Two electrons in a hard sphere of radius 1

In atomic units two electrons have H = −½∇₁² − ½∇₂² + 1/r₁₂, in the continuum ball r < 1, with ψ = 0 at its wall. Enclose E, the second ³S level.

Bounds are rounded outwards (lower ones, floors and orbital energies down, and upper ones and Ritz values up). Gaps and differences come from the printed numbers.

Inside the ball 1/r₁₂ ≥ 0.5, which leaves independent electrons. Their orbitals, bounded by local energies and named as in hydrogen, put floors under the first levels. The last column is an estimate from above, from the largest basis below.
level | orbitals | their energies | floor | Ritz value
1 | 1s 2s | 4.93, 19.73 | 25.16 | 26.16
2 | 2p 3p | 10.09, 29.83 | 40.42 | 41.50
3 | 1s 3s | 4.93, 44.41 | 49.84 | 51.00
4 | 3d 4d | 16.60, 41.35 | 58.45 | 59.51
Given a floor ρ under level 3, Temple's inequality is E ≥ ⟨H⟩ − variance/(ρ − ⟨H⟩) for ⟨H⟩ < ρ. Lehmann's method optimizes it, and can use any later floor that exceeds the previous level's Ritz value, as at levels 3 and 4.

Let x₁, x₂ and x₁₂ be the distances in units of the radius. Trial functions are (1 − x₁)(1 − x₂) times a polynomial Q in them.

All Q up to a given degree, with gaps relative to ⟨1/r₁₂⟩ ≈ 1.55:
degree | functions | level whose floor is used | Lehmann lower | Ritz upper | relative gap | seconds, given the integrals
2 | 3 | 3 | 22 | 46.3 | 16 | 0.01
3 | 7 | 4 | 26 | 43.4 | 11 | 0.01
4 | 13 | 4 | 40.4 | 41.77 | 0.88 | 0.01
5 | 22 | 4 | 41.17 | 41.535 | 0.24 | 0.01
7 | 50 | 4 | 41.4941 | 41.49954 | 0.0035 | 0.01
9 | 95 | 4 | 41.499242 | 41.4992739 | 2.1e-5 | 0.02
11 | 161 | 4 | 41.49927280 | 41.49927292 | 7.7e-8 | 0.03
The first of these printed bounds to beat the floor 40.42 is at degree 5.

At degree 5, keeping only some powers of x₁₂, with the best Ritz value standing for E:
powers | functions | Lehmann | Ritz | E − Lehmann | Ritz − E
0 only | 9 | no bound | 51.20 | – | 9.7
0, 2, 4 | 14 | 40.93 | 41.584 | 0.57 | 0.085
0, 1 | 15 | 40.0 | 42.19 | 1.5 | 0.69

The best function's kinetic energy is 39.95 (uncertified). As the radius varies:
radius | lower | upper
0.6 | 113.5455 | 113.5456
0.8 | 64.3567 | 64.3568
1 | 41.4992 | 41.4993
1.2 | 29.0342 | 29.0343